Where the heavier nuclei go in LiH₆⁸⁺ as a piece of the triangular lattice

Sites 1–7 are fixed in the xy plane at (0,1), (0,3), (1,2), (2,1), (2,3), (3,0) and (3,4), with x in units of 0.35 and y in units of 0.35√3. Arrangement I has Li on 1; II has Li on 3; III has Li on 4; IV has Li on 6. The other sites hold protons. An electron in ℝ³ has H = −½Δ − Σ Zᵢ/rᵢ in atomic units, Zᵢ being the 7 charges and rᵢ its distances to them. How do I, II, III and IV rank by the ground energy E, and by E + U with the nuclear repulsion U?

Bounds are rounded outwards (lower ones down, upper ones up). Differences and the percentage come from the printed bounds.

First, each one's point group, its repulsion, and the upper bound from an atomic orbital exp(−Zᵢrᵢ) on the best site:
I (Cs): U = 12/0.7 + 8/√1.47 + 6/1.4 + 2/√3.43 + 4/2.1 + 1/√5.88 is in [31.4239, 31.4240]. Site 1 feels the potential 2/0.7 + 2/1.21 + 1/1.4 + 1/2.1 ≈ 5.70, and gives E ≤ −10.0.
II (C₂v): U = 16/0.7 + 4/√1.47 + 8/1.4 + 2/√3.43 + 2/2.1 + 1/√5.88 is in [34.3152, 34.3153]. Site 3 feels the potential 4/0.7 + 2/1.4 ≈ 7.14, and gives E ≤ −11.3.
III (Cs): U = 14/0.7 + 6/√1.47 + 6/1.4 + 4/√3.43 + 2/2.1 + 1/√5.88 is in [32.7590, 32.7591]. Site 4 feels the potential 3/0.7 + 1/1.21 + 1/1.4 + 1/1.85 ≈ 6.37, and gives E ≤ −10.6.
IV (Cs): U = 10/0.7 + 6/√1.47 + 6/1.4 + 4/√3.43 + 4/2.1 + 3/√5.88 is in [28.8218, 28.8219]. Site 6 feels the potential 1/0.7 + 1/1.21 + 1/1.4 + 1/1.85 + 1/2.1 + 1/2.42 ≈ 4.40, and gives E ≤ −8.82.

By Lieb's monotonicity theorem, E can't fall if none of the 21 distances shrinks. No matching of equal nuclei does that for any two of I, II, III and IV.

Write E = −k²/2. Relative to −½Δ + k²/2, each k/rᵢ has the eigenvalue 1/n on the nth shell of Sturmians (hydrogen orbitals with exponent k) about its site. Raising these to 1/(N+1) past shell N can only strengthen the attraction, and dropping them only weaken it, so finite matrices enclose E (Birman–Schwinger). The table has these enclosures, and how many of the 6 pairs they order.
N | I | II | III | IV | by E | by E+U | time
2 | [−13.1, −7.5] | [−13.5, −8.4] | [−13.3, −7.9] | [−12.8, −6.4] | 0 | 0 | 60 ms
4 | [−11.0, −9.6] | [−11.9, −10.7] | [−11.4, −10.0] | [−10.1, −8.3] | 1 | 3 | 0.1 s
6 | [−10.64, −10.23] | [−11.63, −11.33] | [−11.03, −10.64] | [−9.50, −8.93] | 5 | 6 | 0.2 s
9 | [−10.55, −10.41] | [−11.559, −11.470] | [−10.95, −10.82] | [−9.35, −9.16] | 6 | 6 | 2.1 s

With the best bounds above, the differences in E are III − II in [0.52, 0.74], I − III in [0.27, 0.54] and IV − I in [1.06, 1.39]. So II < III < I < IV. The widest enclosure is 9.0% of the least difference between II and IV, 2.12. The differences in E + U are I − IV in [1.21, 1.55], III − I in [0.79, 1.07] and II − III in [0.81, 1.04]. So IV < I < III < II.